Bounds on the charge gap of 1,3,5-trimethylenebenzene in the Hubbard model

The molecule is C₉H₉, with the SMILES [CH2]c1cc([CH2])cc([CH2])c1. Its nine carbons, numbered in that order, have one π orbital each, and the nine bonds are 1–2–3–4–5, 6–7–8, 2–9, 4–6 and 7–9. The Hamiltonian is H = −t Σ hᵢⱼ + U Σ nᵢ↑nᵢ↓, where hᵢⱼ = Σσ (c†ᵢσ cⱼσ + h.c.) hops along a bond. Here t = 1 and U = 2, so energies are in units of t.

E(N) is the lowest energy of this finite lattice model with N π electrons and any spin. We bound Δ = E(10) + E(8) − 2E(9), the model's ionization energy less its electron affinity.

Bounds are rounded outwards (lower ones down, upper ones up). Differences and percentages come from the printed numbers.

The Hückel levels are ±2.2361, ±1.4142 (twice) and 0 (three times), so nine free electrons leave an open shell, with three in the three orbitals at 0. The graph is bipartite, so particle–hole symmetry gives E(10) = E(8) + 2.

energy | N = 8 | N = 9 | N = 10 | second difference
free electrons | −10.1290 | −10.1290 | −10.1290 | 0.0000
least interaction energy | 0 | 0 | 2 | 2
best determinant found (upper bounds) | −7.081 | −6.616 | −5.081 | 1.070
Lanczos vector (upper bounds) | −7.508 | −6.946 | −5.508 | 0.876

The Lanczos vectors have spins 0, 3/2 and 0. To prove Δ > 0, lower bounds on E(8) and E(10) must add up to more than 2×(−6.946) = −13.892. For each N we minimize ⟨H⟩ over moments for which ⟨A†B⟩ is a positive semidefinite matrix and ⟨A†(Σnᵢ − N)⟩ = 0, averaging over the six permutations of the atoms that preserve H, and verify the dual solution in interval arithmetic. For N = 9 every multiplet has a member with total Sᶻ = ½, so that is fixed too. Rung 0 draws A and B from 1, cᵢσ, nᵢ, nᵢ↑nᵢ↓, cᵢ↑cᵢ↓ and the spins Sᵢ, and each later rung adds a family, all together with adjoints, spin-rotated images and i ↔ j.

rung | added | most moments | seconds | E(8) ≥ | E(9) ≥ | E(10) ≥ | Δ ≥ | Δ ≤
0 | – | 75 | 0.2 | −10.129 | −10.129 | −8.129 | −4.366 | 7.242
1 | nᵢ↓cᵢ↑ on the 9 atoms | 99 | 0.2 | −8.271 | −7.544 | −6.271 | −0.650 | 2.072
2 | Sᶻᵢcⱼ↑ + S⁻ᵢcⱼ↓ on the 9 bonds | 174 | 0.5 | −7.880 | −7.137 | −5.880 | 0.132 | 1.258
3 | Sᶻᵢcₖ↑ + S⁻ᵢcₖ↓ on the 12 pairs i, k two bonds apart | 341 | 1.5 | −7.729 | −7.070 | −5.729 | 0.434 | 1.124
4 | nᵢcⱼ↑ on the 9 bonds | 493 | 4.4 | −7.715 | −7.057 | −5.715 | 0.462 | 1.098
5 | c†ⱼ↓cᵢ↑cᵢ↓ on the 9 bonds | 677 | 7.8 | −7.690 | −7.039 | −5.690 | 0.512 | 1.062
6 | c†c and cc on all 36 pairs (the D, Q and G conditions) | 1005 | 18 | −7.630 | −7.001 | −5.630 | 0.632 | 0.986

Rung 2 is the first to prove Δ > 0. By the last, nine electrons are favoured over both 8 and 10 for every chemical potential between −6.946 + 7.630 = 0.684 and −5.630 + 6.946 = 1.316. Rung 5 shows that the determinants' 1.070 is too high. The last brackets on the three energies are 0.122, 0.055 and 0.122 wide, which makes that on Δ 0.354 wide, or 40% of the trial states' |Δ|.

Rung 6 gives these bounds when it is told less about the sector.

rung 6 with | E(8) ≥ | E(9) ≥ | E(10) ≥ | Δ ≥ | Δ ≤
no condition on Sᶻ | −7.630 | −7.005 | −5.630 | 0.632 | 0.994
only ⟨Σnᵢ⟩ = N | −7.631 | −7.005 | −5.631 | 0.630 | 0.994

These are some of the last rung's uncertified moments, with the symmetry-averaged trial states' in brackets.

moment | N = 8 | N = 9 | N = 10
⟨n₁⟩ | 0.891 (0.894) | 1.000 (1.000) | 1.109 (1.107)
⟨n₂⟩ | 0.924 (0.934) | 1.000 (1.000) | 1.076 (1.066)
⟨n₃⟩ | 0.852 (0.839) | 1.000 (1.000) | 1.148 (1.161)
Σ⟨nᵢ↑nᵢ↓⟩ | 0.925 (1.018) | 1.271 (1.319) | 1.925 (2.018)

For other values of U rung 6 gives:

U | E(8) | E(9) | E(10) | Δ ≥ | trial Δ | Δ ≤
1 | [−8.706, −8.668] | [−8.416, −8.401] | [−7.706, −7.668] | 0.390 | 0.466 | 0.496
4 | [−6.208, −5.916] | [−4.961, −4.827] | [−2.208, −1.916] | 1.238 | 1.822 | 2.090
8 | [−4.748, −4.369] | [−2.892, −2.769] | [3.252, 3.631] | 4.042 | 4.800 | 5.046
16 | [−3.602, −3.333] | [−1.503, −1.443] | [12.398, 12.667] | 11.682 | 12.220 | 12.340